A particle in a convex heptagon

The vertices are A(2, 0), B(5, 1), C(6, 3), D(5, 4), E(1, 6), F(0, 3) and G(0, 1). Bound the lowest eigenvalue λ of the continuum −∇² with hard walls.

Bounds are rounded outwards (lower ones down, upper ones up), and mean energies are rounded up. Gaps and errors come from the printed bounds.

Each side has a linear function d that vanishes on it, and a point's distance from it is d/|∇d|.

side | function | length | value at (5/2, 5/2) | length/distance
AB | d₁ = 3y + 2 − x | √10 | 7 | 10/7
BC | d₂ = y + 9 − 2x | √5 | 13/2 | 10/13
CD | d₃ = 9 − x − y | √2 | 4 | 1/2
DE | d₄ = 13 − x − 2y | 2√5 | 11/2 | 20/11
EF | d₅ = 3x + 3 − y | √10 | 8 | 5/4
FG | d₆ = x | 2 | 5/2 | 4/5
GA | d₇ = x + 2y − 2 | √5 | 11/2 | 10/11

The area is S = 23.5, the perimeter P = 18.683, and the last column adds up to Q = 7.4751. As 7d₁ + 8d₄ + 5d₅ = 133, the inradius is R ≤ 133/(7√10 + 8√5 + 5√10) ≤ 2.382. With j = 2.4048255… the first zero of J₀, the classical inequalities for convex regions give:

name | inequality | bound
Hersch | λ ≥ (π/2R)² | 0.4348
Makai | λ ≥ (πP/4S)² | 0.3898
Faber–Krahn | λ ≥ πj²/S | 0.7731
Pólya–Szegő | λ ≤ j²Q/2S | 0.9198
Pólya | λ ≤ (πP/2S)² | 1.560

Next, |∇ψ|² = (1/5)(∂xψ + 2∂yψ)² + (1/5)(2∂xψ − ∂yψ)². The longest chords in these directions are (11/5)×(1, 2) (between G and (11/5, 27/5)) and (18/7)×(2, −1) (between C and (6/7, 39/7)). On a chord t×v, the squared derivative along v costs at least π²/t², so λ ≥ π²(5/121 + 49/1620) ≥ 0.7063.

Barta's bound is the infimum of −∇²φ/φ for a positive φ. With φ = d₁^0.3 d₂^0.8 d₄ d₅ d₇^0.8 that ratio is

2.1/d₁² + 0.8/d₂² + 0.8/d₇² − 2.4/(d₁d₂) + 3/(d₁d₄) + 3.6/(d₁d₅) − 2.4/(d₁d₇) + 11.2/(d₂d₅) + 2/(d₄d₅) + 8/(d₄d₇) − 1.6/(d₅d₇).

Exact Bernstein coefficients on 13 triangles show it to be at least 0.601. At (2.5, 2.4), where d = (6.7, 6.4, 4.1, 5.7, 8.1, 2.5, 5.3), it is 0.6030. This bound is below Faber–Krahn's.

Crouzeix–Raviart elements prove λ₂ ≥ 1.90, so Temple's bound is mean − variance/(1.90 − mean). The trial states are d₁d₂d₃d₄d₅d₆d₇ times a polynomial. The mean energy and variance below belong to the polynomial that is best for Temple, and Rayleigh's upper bound has its own.

degree | terms | mean | variance | Temple | Rayleigh | gap/Rayleigh | time
0 | 1 | 0.90211 | 0.51343 | 0.3875 | 0.90211 | 57% | 6 ms
1 | 3 | 0.8954 | 0.4978 | 0.3998 | 0.8927 | 55% | 8 ms
2 | 6 | 0.8836 | 0.4514 | 0.4394 | 0.8532 | 48% | 9 ms
4 | 15 | 0.8804 | 0.3483 | 0.5387 | 0.8395 | 36% | 10 ms
6 | 28 | 0.87306 | 0.2904 | 0.5902 | 0.8349 | 29% | 30 ms
8 | 45 | 0.8660 | 0.244 | 0.6300 | 0.8330 | 24% | 50 ms

Lehmann–Goerisch with 931 quintic finite-element functions gives 0.8312665 ≤ λ ≤ 0.8312675. Measured from the latter, Temple's error at degree 8 is about 120 times Rayleigh's. At F, with 161.6°, ψ grows as r^1.11, but these polynomials as r².